The Ising ferromagnet in a field on the triakis triangular lattice, from its Lee–Yang zeros

The infinite triakis triangular lattice has sites A, B and C in each cell (r₁,r₂). The bonds are A–B, A–B(−1,0), A–B(0,−1), B–B(1,0), B–B(0,1), B–B(1,−1), B–C, B–C(−1,0), B–C(0,−1) and their translates, where a bare letter means cell 0. Relative to all spins up, each bond of unlike spins has weight u = e^(−2βJ) = 3/4, and each down spin z = e^(−2βh) = 1/2. Bound p = lim (ln Z)/N per site.

Bounds are rounded outwards (lower ones down, upper ones up), and the table's gaps come from the printed numbers.

By Lee and Yang all zeros lie at z = e^(iθ), so p is the mean of g(x) = ½ ln(1/4 + (1/2)x) over x = 2 − 2cos θ in [0, 4], and g's derivatives alternate in sign. The cluster expansion p = Σ bₖzᵏ gives cₖ = ⟨cos kθ⟩ = −k bₖ, and then ⟨x⟩ = 2 − 2c₁, ⟨x²⟩ = 6 − 8c₁ + 2c₂, and so on.

A cell has two sites of coordination 3 and one site of coordination 12, nine bonds, eight triangles and 18 four-rings. Expanding the density of down spins on Weitz's tree of self-avoiding walks gives, per cell of three sites:
3b₁ = 2u³ + u¹², so c₁ ≈ −0.2918
3b₂ = −u⁶ + 6u¹³ − 6u¹⁵ + 3u²² − (7/2)u²⁴, so c₂ ≈ 0.07585
3b₃ = (2/3)u⁹ + 15u¹⁴ − 36u¹⁶ + 21u¹⁸ + 6u²¹ + 24u²³ − 72u²⁵ + 42u²⁷ + 2u³⁰ + 9u³² − 30u³⁴ + (58/3)u³⁶, so c₃ ≈ −0.08506
3b₄ = −(1/2)u¹² + 20u¹⁵ − 90u¹⁷ + 126u¹⁹ + 3u²⁰ − 56u²¹ + 48u²² + 24u²⁴ − 471u²⁶ + 2u²⁷ + 669u²⁸ + 6u²⁹ − 273u³⁰ + 54u³¹ + 4u³³ − 546u³⁵ + 828u³⁷ + 3u³⁸ − 348u³⁹ + 12u⁴⁰ + 5u⁴² − (357/2)u⁴⁴ + 288u⁴⁶ − (519/4)u⁴⁸, so c₄ ≈ 0.008983
The next cₖ are about −0.0328, −0.0144.

For k = 0, 1, …, the moments mₖ = ⟨xᵏ⟩ begin 1, then about 2.58362, 8.48617, 29.8346, 108.309, 400.664. The means of (4 − x)xᵏ begin about 1.41638, 1.84830, 4.11010, 11.0292, 32.5721. These means, and the rules and series below, use the unrounded cₖ.

A Gauss, Radau or Lobatto rule replaces the spectrum by a few weighted nodes with the same moments up to order K, fixing none, one or both ends of x's range as nodes. The others are the roots of a polynomial that is orthogonal under the weight which vanishes at those ends. The rule integrates a Hermite interpolant of g, whose remainder has one sign, so rules with a node at 0 give lower bounds and the others upper bounds.
K = 1: Lobatto gives 0.3541 g(0) + 0.6459 g(4) ≈ −0.2454 + 0.2619, so p ≥ 0.016.
   Gauss gives g(2.584), so p ≤ 0.217.
K = 2: Radau gives 0.2134 g(0) + 0.78658 g(3.2846) ≈ −0.1479 + 0.2508, so p ≥ 0.102.
   Radau gives 0.5255 g(1.305) + 0.4745 g(4) ≈ −0.0270 + 0.1924, so p ≤ 0.166.
K = 3: Lobatto gives 0.1463 g(0) + 0.4679 g(2.224) + 0.3858 g(4) ≈ −0.101 + 0.072 + 0.156, so p ≥ 0.127.
   Gauss, from the roots of x² − 4.3673x + 2.7972, gives 0.3576 g(0.7797) + 0.6424 g(3.588) ≈ −0.080 + 0.230, so p ≤ 0.150.
K = 4: Radau, from the roots of x² − 5.2601x + 5.7297, gives 0.1092 g(0) + 0.3349 g(1.540) + 0.5559 g(3.720) ≈ −0.0757 + 0.0033 + 0.2075, so p ≥ 0.1351.
   Radau, from the roots of x² − 3.3364x + 1.4520, gives 0.2672 g(0.5146) + 0.4118 g(2.822) + 0.3210 g(4) ≈ −0.0907 + 0.1045 + 0.1302, so p ≤ 0.1440.

Gaps are relative to the last row's midpoint, p ≈ 0.140.
K | p ≥ | p ≤ | gap/p
5 | 0.1380 | 0.1418 | 2.7%
6 | 0.1392 | 0.1408 | 1.1%
These rules and 6 exact moments took 1 s. The cluster expansion begins with about 0.1459 − 0.009481 + 0.003544 − 0.0001404 ≈ 0.1398. Over a range of z, until the bounds grow wide, K = 6 gives:
z | p ≥ | p ≤
1/10 | 0.028829 | 0.028830
1/4 | 0.071015 | 0.071030
1/2 | 0.1392 | 0.1408
3/4 | 0.197 | 0.220

The magnetization is M = ⟨(3/4)/(1/4 + (1/2)x)⟩. That function's derivatives have the opposite signs, so the K = 6 rules swap sides and give 0.714 ≤ M ≤ 0.735. Using only |cₖ| ≤ 1 beyond order 6 would leave a gap of 0.0040 in p, 2.5 times the one in the row K = 6.